Using the spin of an open shell in a 2-RDM bound: 8 electrons in 6 orbitals of NS⁻ at 2.45 Å

NS⁻, with its nuclei 2.45 Å apart along z. We keep 8 electrons in 6 atom-centred combinations of ROHF/cc-pVTZ orbitals of the triplet, and freeze the other 16. They are 1 = p(N→S), 2 = p(S→N), 3 = px(S), 4 = py(S), 5 = px(N), 6 = py(N).

H = Σ h_pq E_pq + ½ Σ (pq|rs)(E_pq E_rs − δ_qr E_ps), where E_pq = a_p†a_q + b_p†b_q, and a and b annihilate up and down electrons. Our bounds are for this finite model, defined by these rounded integrals, with h_pq = h_qp, (pq|rs) = (qp|rs) = (rs|pq) and all others zero. All energies are in millihartree.
h11 = −2770, h22 = −2471, h33 = −2292, h44 = −2292, h55 = −2617, h66 = −2617, h12 = −70, h35 = −13, h46 = −13
(11|11) = 708, (11|22) = 278, (11|33) = 222, (11|44) = 222, (11|55) = 617, (11|66) = 617, (22|22) = 486, (22|33) = 411, (22|44) = 411, (22|55) = 239, (22|66) = 239, (33|33) = 447, (33|44) = 398, (33|55) = 200, (33|66) = 199, (44|44) = 447, (44|55) = 199, (44|66) = 200, (55|55) = 686, (55|66) = 617, (66|66) = 686
(12|12) = 8, (13|13) = 1, (14|14) = 1, (15|15) = 39, (16|16) = 39, (23|23) = 26, (24|24) = 26, (25|25) = 1, (26|26) = 1, (34|34) = 24, (35|35) = 1, (46|46) = 1, (56|56) = 34
(11|12) = −7, (11|35) = −1, (11|46) = −1, (22|12) = 2, (33|12) = −4, (33|35) = −2, (33|46) = −2, (44|12) = −4, (44|35) = −2, (44|46) = −2, (55|12) = −11, (55|35) = −4, (55|46) = −3, (66|12) = −11, (66|35) = −3, (66|46) = −4
(12|35) = 2, (12|46) = 2, (13|15) = 1, (13|23) = −1, (14|16) = 1, (14|24) = −1, (15|23) = 4, (15|25) = −1, (16|24) = 4, (16|26) = −1, (23|25) = 2, (24|26) = 2, (34|56) = 1

How cheaply can we narrow the window on the energy E of the lowest triplet, and how much comes from its spin alone? The variational 2-RDM (two-electron reduced density matrix) lower bound, or bootstrap, is a semidefinite program. Its unknowns are the one- and two-body moments (expectation values), and it minimizes ⟨H⟩ under conditions that the true state meets. The moments that it finds, the minimizer, need not be those of any state. They can be taken real, and averaged over spin rotations and the changes of orbitals' signs that leave H unchanged. For an open shell, averaging over rotations makes the program smaller but the bound weaker. We start with the sum rules ⟨N⟩ = 8, ⟨E_pq N⟩ = 8⟨E_pq⟩ and ⟨S²⟩ = 2, and with ⟨O†O⟩ ≥ 0 for every O that removes two electrons (the P condition), adds two (Q) or moves one (G). Our plan from the start is to take the state with Sz = S in place of the average over rotations. In the first step we compare that with some cheap conditions, and then we set a target for the gap. At each later step we try further conditions, going on to larger ones, up to a limit, if none gains much. We shortlist them by their results, and from that list keep the cheapest that meets the target, or else the cheapest that gains at least three quarters as much as the best.

For orbital 1, say, α1 = a1†a1, β1 = b1†b1, α1′ = 1 − α1, n1 = E11, m1 = 2 − n1, q1 = n1 − 1, S1 is its spin, and s1 projects on single occupation. A configuration lists the number of electrons in each orbital. The upper bound comes from a truncated configuration-interaction (CI) trial state, here CI in the configurations 112211, 202211, 022211, 111221, 112112, 021221, 022112, 201221, 202112, 222011, 220211 and 021122, at −10741.91. Its main configurations, with their weights rounded down, are 112211 70.4%, 202211 20.6%, 022211 3.3%, 111221 1.7%, 112112 1.7%, 021221 0.78%. We build several such states with the help of full CI, which is affordable here, and pick one with a small error. Full CI also guides the search, by showing how much is left to gain. Numbers are computed in floating point unless they are called proved. Proved bounds are rounded outwards. Unproved energies and gains can be off by 1 in their last digit, as we round them so that they add up. Working uses the printed numbers, an expectation value given without working uses the unrounded moments, and a 0 may be a small number rounded.

Step 1. P, Q and G give −10754.85, which leaves a gap of 12.94. We show a few of the moments, rounded, in units of 10⁻³. We mostly pick ones that differ a lot from the trial state's, or that a test below depends on.
moment | meaning | trial state | minimizer
m3 | holes in px(S) | 29 | 85
m4 | holes in py(S) | 29 | 85
q1 | excess electrons in p(N→S) | 161 | 169
q2 | excess electrons in p(S→N) | −157 | −91
S1·S6 | spin correlation of p(N→S) and py(N) | 132 | 151
E53 | an electron from px(S) to px(N) | 144 | 187
E62E14 | electrons from p(S→N) to py(N) and from py(S) to p(N→S) | −38 | −4
Against the trial state, the minimizer changes the terms of H that move no electrons by −14.8. Among the others, it saves most on moving an electron from px(S) to px(N) (−2.5), then an electron from py(S) to py(N) (−2.5).

To find the numbered tests, we scan thousands of simple inequalities at the minimizer, and pick a few that it breaks, favouring short ones with a large estimated gain.

Erdahl's T2 condition is ⟨O†O + OO†⟩ ≥ 0 for any sum O of products of a creator followed by two annihilators. The three-body terms cancel.
(1) This tests the amplitude for moving two electrons from p(S→N) and py(S) to p(N→S) and py(N) with the T2 operators u = a6†a1a2, v = b4†a1b1 and w = b6†b1a2, writing (u,v) for ⟨u†v + vu†⟩.
(u,u) = ⟨α1α2α6′ + α1′α2′α6⟩ = ⟨¼ + ¼ q1q2 − ¼ q1q6 − ¼ q2q6 + ⅓ S1·S2 − ⅓ S1·S6 − ⅓ S2·S6⟩ = 250 + ¼(−255) − ¼(−25) − ¼(37) + ⅓(−499) − ⅓(151) − ⅓(−171) ≈ 23.6
(v,v) = ⟨α1β1β4′ + α1′β1′β4⟩ = ⟨½ − ½ q1 − ½ s1 + ½ q1m4⟩ = 500 − ½(169) − ½(742) + ½(−24) = 32.5
(w,w) = ⟨β1α2β6′ + β1′α2′β6⟩ = ⟨¼ + ¼ q1q2 − ¼ q1q6 − ¼ q2q6 − ⅓ S1·S2 − ⅓ S1·S6 + ⅓ S2·S6⟩ = 250 + ¼(−255) − ¼(−25) − ¼(37) − ⅓(−499) − ⅓(151) + ⅓(−171) ≈ 242
(u,v) = ⟨a6†b1†b4a2⟩ = ⟨⅙ E12E64 + ⅓ E62E14⟩ = ⅙(50) + ⅓(−4) = 7
(u,w) = ⟨a1†b6†b1a6⟩ = ⟨−⅔ S1·S6⟩ = −⅔(151) ≈ −101
(v,w) = ⟨a1†b6†b4a2⟩ = ⟨⅓ E12E64 + ⅙ E62E14⟩ = ⅓(50) + ⅙(−4) = 16
For O = 2u − v + w, (O,O) = 4(23.6) + 32.5 + 242 − 4(7) + 4(−101) − 2(16) ≈ −95, which is impossible. The trial state gives 55.

(2) X = q1 + q2, the electrons in p(N→S) and p(S→N) less 2, takes integer values, so X² ≥ X.
⟨X⟩ = ⟨q1 + q2⟩ = 169 + (−91) = 78
⟨X²⟩ = ⟨2 − s1 − s2 + 2 q1q2⟩ = 2000 − 742 − 706 + 2(−255) = 42
⟨½X(X − 1)⟩ = ½(42) − ½(78) = −18, which is impossible. The trial state gives 2.

Braces limit O to some orbitals. Three sets in braces give the orbitals for each of O's three factors. Doublet or quartet limits O to that spin. We can ask that a few orbitals have a positive reduced density matrix, with only the electron numbers and spins that the other orbitals can complete. Its higher moments are new unknowns, shared with any other condition on those orbitals.
A condition's cost is its number of Lagrange multipliers: one for an equation or inequality, and r(r + 1)/2 for each spin block with r rows, which makes 2034 for P, Q and G. Its least eigenvalue is that of its matrix at the current minimizer, in the moments' units, with a row for each distinct product of operators. Its gain is the rise in the bound when we add it and solve again. A density matrix has a row for each allowed state. Higher moments are chosen to make the least eigenvalue as large as possible, even where kept conditions share them.
Instead of averaging over rotations, we can take the member |ψ⟩ of the multiplet with Sz = S. Its up and down moments are then separate unknowns, the sum rules say that N↑ − 5, N↓ − 3 and S₊ = Σ a_p†b_p annihilate it, and each block has one change in Sz instead of one spin.
To search for good orbitals for a type of condition, we estimate the gains of many choices, solve with up to three of the most promising, and list the best. Other candidates may just take the orbitals of a numbered test. In all we solve with 15 conditions, and list 8.
condition | cost | least eigenvalue | gain
(2) alone | 1 | – | 0.29
(1) with any coefficients | 6 | −19 | 0.91
density matrix of {1,2} | 14 | −3.6 | 0.29
quartet T2 on {1,2,5} | 45 | −12 | 0.33
density matrix of {1,2,5} | 77 | −3.5 | 3.52
quartet T2 on {1,2,5,6} | 300 | −25 | 1.90
T2 on {1,2,5,6}†{1}{2,5,6} | 378 | −24 | 2.89
P, Q and G for Sz = S | 5772 | – | 8.59
Taking Sz = S gains most in this table, but we put a low cap on the others' cost. Adding all of T1 instead, as defined below, would gain 2.67 at a cost of 2695. As planned, we take Sz = S from now on, and the gap falls to 4.35. We set a target of 0.5.

Step 2. The unit is now 10⁻⁴.
moment | meaning | trial state | minimizer
m3 | holes in px(S) | 289 | 578
q5 | excess electrons in px(N) | 269 | 505
α5 − β5 | spin density of px(N) | 9390 | 9124
α6 − β6 | spin density of py(N) | 9390 | 9124
E21E53 | electrons from p(N→S) to p(S→N) and from px(S) to px(N) | 1851 | 2425

(3) X = q5 + q6, the electrons in px(N) and py(N) less 2, takes integer values, so X² ≥ X.
⟨X⟩ = ⟨q5 + q6⟩ = 505 + 505 = 1010
⟨X²⟩ = ⟨4 − 3 α5 − 3 β5 − 3 α6 − 3 β6 + 2 α5β5 + 2 α5α6 + 2 β5α6 + 2 α5β6 + 2 β5β6 + 2 α6β6⟩ = 40000 − 3(9815) − 3(691) − 3(9815) − 3(691) + 2(508) + 2(9629) + 2(652) + 2(652) + 2(29) + 2(508) = 920
⟨½X(X − 1)⟩ = ½(920) − ½(1010) = −45, which is impossible. The trial state gives 1.

Spin-resolved P, Q and G count only the part of O|ψ⟩ whose spin equals its Sz = M ≥ 0. With O′ = [S₊, O] and O″ = [S₊, O′], its squared norm is ⟨O†O⟩ − ⟨O′†O′⟩/(2M + 2) + ⟨O″†O″⟩/(2(2M + 2)(2M + 3)).
(4) O = b1†b2† leads to M = 0, and has O′ = b1†a2† + a1†b2† and O″ = 2 a1†a2†.
⟨O†O⟩ = ⟨1 − β1 − β2 + β1β2⟩ = 303
⟨O′†O′⟩ = ⟨2 − α1 − β1 − α2 − β2 + β1α2 + α1β2 − 2 a1†b2†b1a2⟩ = 688
⟨O″†O″⟩ = ⟨4 − 4 α1 − 4 α2 + 4 α1α2⟩ = 0
So the part with that spin has a squared norm proportional to 12⟨O†O⟩ − 6⟨O′†O′⟩ + ⟨O″†O″⟩ = 12(303) − 6(688) + 0 = −492, which is impossible. The trial state gives 6.7.

(5) This tests the amplitude for moving an electron from p(N→S) to p(S→N) with the T2 operators u = a1†b2b4, v = a5†b3b4 and w = a2†b2b4.
(u,u) = ⟨α1′β2β4 + α1β2′β4′⟩ = ⟨β2 − α1β2 + α1β4′ − β2β4′⟩ = 335
(v,v) = ⟨β3β4α5′ + β3′β4′α5⟩ = ⟨1 − β3′ − β4′ − α5 + β3′β4′ + β3′α5 + β4′α5⟩ = 122
(w,w) = ⟨α2′β2β4 + α2β2′β4′⟩ = ⟨β2 − α2β2 + α2β4′ − β2β4′⟩ = 4882
(u,v) = ⟨−a5†b2†b3a1⟩ = −135
(u,w) = ⟨−a2†a1β2 + a2†a1β4′⟩ = −1330
(v,w) = ⟨−a5†b2†b3a2⟩ = 176
For O = 4u + 2v + w, (O,O) = 16(335) + 4(122) + 4882 + 16(−135) + 8(−1330) + 4(176) = −1366, which is impossible. The trial state gives 476. Mixing in 1366/1842 ≈ 74% of the trial state would repair it, so alone it can close at most that much of the gap.

T1 is like T2, but for products of three annihilators.
We solve with 13 conditions, and list 11.
condition | cost | least eigenvalue | gain
(4) alone | 1 | – | 0.15
(5) alone | 1 | – | 0.06
(3) for every choice of orbitals | 15 | – | 0.13
T2 on {3,4}†{1}{1,2} | 78 | −53 | 0.13
T1 on {3,5,6} | 92 | −33 | 0.08
density matrices of all pairs | 315 | – | 0.18
T1 on {1,5}{1,2,5}{1,5,6} | 362 | −60 | 0.50
T2 on {1,2,5}†{4}{2,3} | 384 | −65 | 0.07
spin-resolved P | 906 | 0 | 0.00
spin-resolved Q | 906 | −44 | 0.25
spin-resolved G | 3960 | −69 | 0.79
We keep spin-resolved G, and the gap falls to 3.56.

Step 3.
moment | meaning | trial state | minimizer
m3 | holes in px(S) | 289 | 531
α1 − β1 | spin density of p(N→S) | 3376 | 3127
α3 − β3 | spin density of px(S) | 266 | 471
E53 | an electron from px(S) to px(N) | 1438 | 1658
E21E64 | electrons from p(N→S) to p(S→N) and from py(S) to py(N) | 1851 | 2373

(6) This tests the amplitude for moving an electron from p(N→S) to p(S→N) with the T2 operators u = a1†b2b3, v = a2†b2b3, w = a6†b3b4 and x = a1†b2b5.
(u,u) = ⟨α1′β2β3 + α1β2′β3′⟩ = ⟨β2 − α1β2 + α1β3′ − β2β3′⟩ = 316
(v,v) = ⟨α2′β2β3 + α2β2′β3′⟩ = ⟨β2 − α2β2 + α2β3′ − β2β3′⟩ = 4807
(w,w) = ⟨β3β4α6′ + β3′β4′α6⟩ = ⟨1 − β3′ − β4′ − α6 + β3′β4′ + β3′α6 + β4′α6⟩ = 148
(x,x) = ⟨α1′β2β5 + α1β2′β5′⟩ = ⟨α1 − α1β2 − α1β5 + β2β5⟩ = 2443
(u,v) = ⟨−a2†a1β2 + a2†a1β3′⟩ = −1313
(u,w) = ⟨a6†b2†b4a1⟩ = 114
(u,x) = ⟨−b5†b3α1 + b5†b3β2⟩ = 106
(v,w) = ⟨a6†b2†b4a2⟩ = −162
(v,x) = ⟨−a2†b5†b3a1⟩ = −1197
(w,x) = 0
For O = 10u + 3v − 3w + x, (O,O) = 100(316) + 9(4807) + 9(148) + 2443 + 60(−1313) − 60(114) + 20(106) − 18(−162) + 6(−1197) − 6(0) = −9128, which is impossible. The trial state gives 762.

We solve with 28 conditions, and list 12. From a long list like this one we also drop some at random, but never the best of all.
condition | cost | least eigenvalue | gain
(6) alone | 1 | – | 0.17
T1 on {1,2,6} | 92 | −53 | 0.07
T1 on {1,5}{1,2,5}{1,5,6} | 362 | −54 | 0.43
density matrices of {1,2,3}, {1,2,4}, {1,2,5} and {1,2,6} | 464 | – | 0.54
T1 on {1,2,5,6} | 620 | −54 | 0.50
T2 on {1,2}†{1,2}{3,5} | 672 | −75 | 0.20
spin-resolved Q | 906 | −8.5 | 0.11
spin-resolved P | 906 | 0 | 0.00
T1 on {1,2}{1,2,6}{1,2,3,5} | 926 | −75 | 0.63
T1 on {1,2,3,5,6} | 2660 | −76 | 0.99
T2 on {1,2,5,6}†{3,4}{1,2,4} | 4580 | −66 | 0.74
T1 on {1,5,6}{1,2,5,6}{2,3,4,5,6} | 4694 | −77 | 1.37
We keep T1 on {1,5,6}{1,2,5,6}{2,3,4,5,6}, and the gap falls to 2.19.

Step 4.
moment | meaning | trial state | minimizer
m3 | holes in px(S) | 289 | 523
m4 | holes in py(S) | 289 | 523
α1 − β1 | spin density of p(N→S) | 3376 | 3119
α2 − β2 | spin density of p(S→N) | −2689 | −2466
E53 | an electron from px(S) to px(N) | 1438 | 1719
Against the trial state, the minimizer changes the terms of H that move no electrons by −0.19. Among the others, it saves most on moving an electron from px(S) to px(N) (−1.58), then an electron from py(S) to py(N) (−1.58).

T2′ extends T2 by letting each of its two squares add its own single annihilators, on any of the same orbitals, to O.
We solve with 12 conditions, and list 10.
condition | cost | least eigenvalue | gain
density matrix of {1,2,3} | 116 | – | 0.00
density matrices of all pairs | 315 | – | 0.00
spin-resolved Q | 906 | −5.1 | 0.04
spin-resolved P | 906 | 0 | 0.00
T1 on {1,2,3,4,5} | 2660 | −5.3 | 0.02
all of T1 | 8610 | −7.3 | 0.13
T2 on {1,2,3,5,6}†{1,5,6}{1,2,5,6} | 12060 | −31 | 0.32
T2 on {1,2,3,4,5,6}†{1,2}{1,2,3,4,5,6} | 33420 | −51 | 1.73
T2′ on {1,4,5,6}†{1,2,3,6}{1,2,4,5} | 33908 | −48 | 1.47
T2′ on {1,2,4,5,6} | 36960 | −50 | 1.18
We keep T2 on {1,2,3,4,5,6}†{1,2}{1,2,3,4,5,6}, and the gap falls to 0.46.

That meets the target. All three spin-resolved conditions, in place of our additions, would leave 3.45. Leaving out each addition in turn would lose 0.00, 0.05 and 1.73. So spin-resolved G, the costliest that the target can spare, could now be dropped, which would save 3960 and leave a gap of 0.46. For comparison, P, Q and G for Sz = S would leave 2.59 with all of T1 at a cost of 8610, or 0.27 with all of T2′ at a cost of 109632.

For the conditions that we kept, the Lagrange multipliers write H as a constant plus terms with nonnegative expectation values (a sum-of-squares certificate, too long to print). Rounding them and the trial state, checking in exact arithmetic and rounding the result outwards proves −10742.37 ≤ E ≤ −10741.90.
Evaluating the certificate in the trial state shows where the remaining gap is, rounded so as to add up: 0.04 in Q, 0.01 in G, 0.09 in spin-resolved G, 0.07 in T1 on {1,5,6}{1,2,5,6}{2,3,4,5,6} and 0.25 in T2 on {1,2,3,4,5,6}†{1,2}{1,2,3,4,5,6}. The other condition has under 0.01. Full CI gives −10742.07, so 0.16 of the gap is the trial state's own error.